Temple and Schur bounds for Cr₄ as a centred triangle

All 4 sites are Cr³⁺ (s = 3/2). H = Σ J Sᵢ·Sⱼ over 6 bonds (model values, cm⁻¹):
J = 21 on 1–2
J = 6 on 3–4
J = 4 on 1–3, 1–4, 2–3
J = 3 on 2–4
Bound E(S), the lowest energy of total spin S, and find the ground state's spin.

Bounds are rounded outwards (lower ones down, upper ones up), and the terms of Schur's sum are rounded up. Errors and differences come from the printed numbers.

With S(…) summing spins, H is H₀ = 21 S₁·S₂ + 6 S₃·S₄ + 4 S(1,2)·S(3,4) plus V = −S₂·S₄. If S(1,2) and S(3,4) have spins a and b, H₀ has Kambe's levels ε = 8.5 a(a+1) + b(b+1) + 2 S(S+1) − 101.25. Also −S₂·S₄ ≥ −(3/2)×(3/2) = −2.25.

By Weyl, a sector's nth level is at least its nth ε − 2.25; ρ is this bound for n = 2. Its first Kambe state has ⟨H⟩ = η ≥ E, where each bond of V adds J × projection factors × the dot product of the groups it joins. V's squared elements w to other states follow from 6j symbols, and only nonzero ones are listed. Temple gives E ≥ η − Σw/(ρ − η) if η < ρ. The Schur complement gives E ≥ L if L < ρ and Σ w/(ε − 2.25 − L) ≤ η − L.

S = 0, 4 multiplets: (a, b) = (0, 0) at ε = −101.25, (1, 1) at −82.25, (2, 2) at −44.25, (3, 3) at 12.75.
  η = −101.25 + 0 = −101.25, and ρ = −84.5.
  To (1, 1) at −82.25: w = 75/16 = 4.6875
  Temple: E ≥ −101.25 − 4.6875/16.75 ≥ −101.530.
  Schur: L = −101.526 works, as 4.6875/17.026 ≤ 0.2754 ≤ 0.276.

S = 1, 9 multiplets: (a, b) = (0, 1) at ε = −95.25, (1, 0) at −80.25, (1, 1) at −78.25, (1, 2) at −74.25, …
  η = −95.25 + 0 = −95.25, and ρ = −82.5.
  To (1, 0) at −80.25: w = 25/16 = 1.5625
  To (1, 1) at −78.25: w = 5/8 = 0.625
  To (1, 2) at −74.25: w = 5/2 = 2.5
  Temple: E ≥ −95.25 − 4.6875/12.75 ≥ −95.618.
  Schur: L = −95.543 works, as 1.5625/13.043 + 0.625/15.043 + 2.5/19.043 ≤ 0.1198 + 0.0416 + 0.1313 = 0.2927 ≤ 0.293.

Diagonalization certifies −101.487980 ≤ E(0) ≤ −101.487979. Errors from that upper end, relative to η − E ≈ −101.25 + 101.487979 = 0.237979, with Schur and Ritz keeping the lowest Kambe states exactly:
  Weyl: ≥ −103.5 (845%)
  Temple: ≥ −101.530 (18%)
  1 state: ≥ −101.526 (16%), ≤ −101.25 (100%)
  2 states: ≥ −101.488013 (0.014%), ≤ −101.48749 (0.21%)
  3 states: ≥ −101.487980 (<0.01%), ≤ −101.487978 (<0.01%)

For other spins Weyl gives E(2) ≥ −85.5 from (0, 2), E(3) ≥ −67.5 from (0, 3), E(4) ≥ −34.5 from (1, 3), and no less for the rest. So S = 0 is lowest, by between −95.543 + 101.487979 = 5.944979 and −95.25 + 101.48798 = 6.23798 cm⁻¹.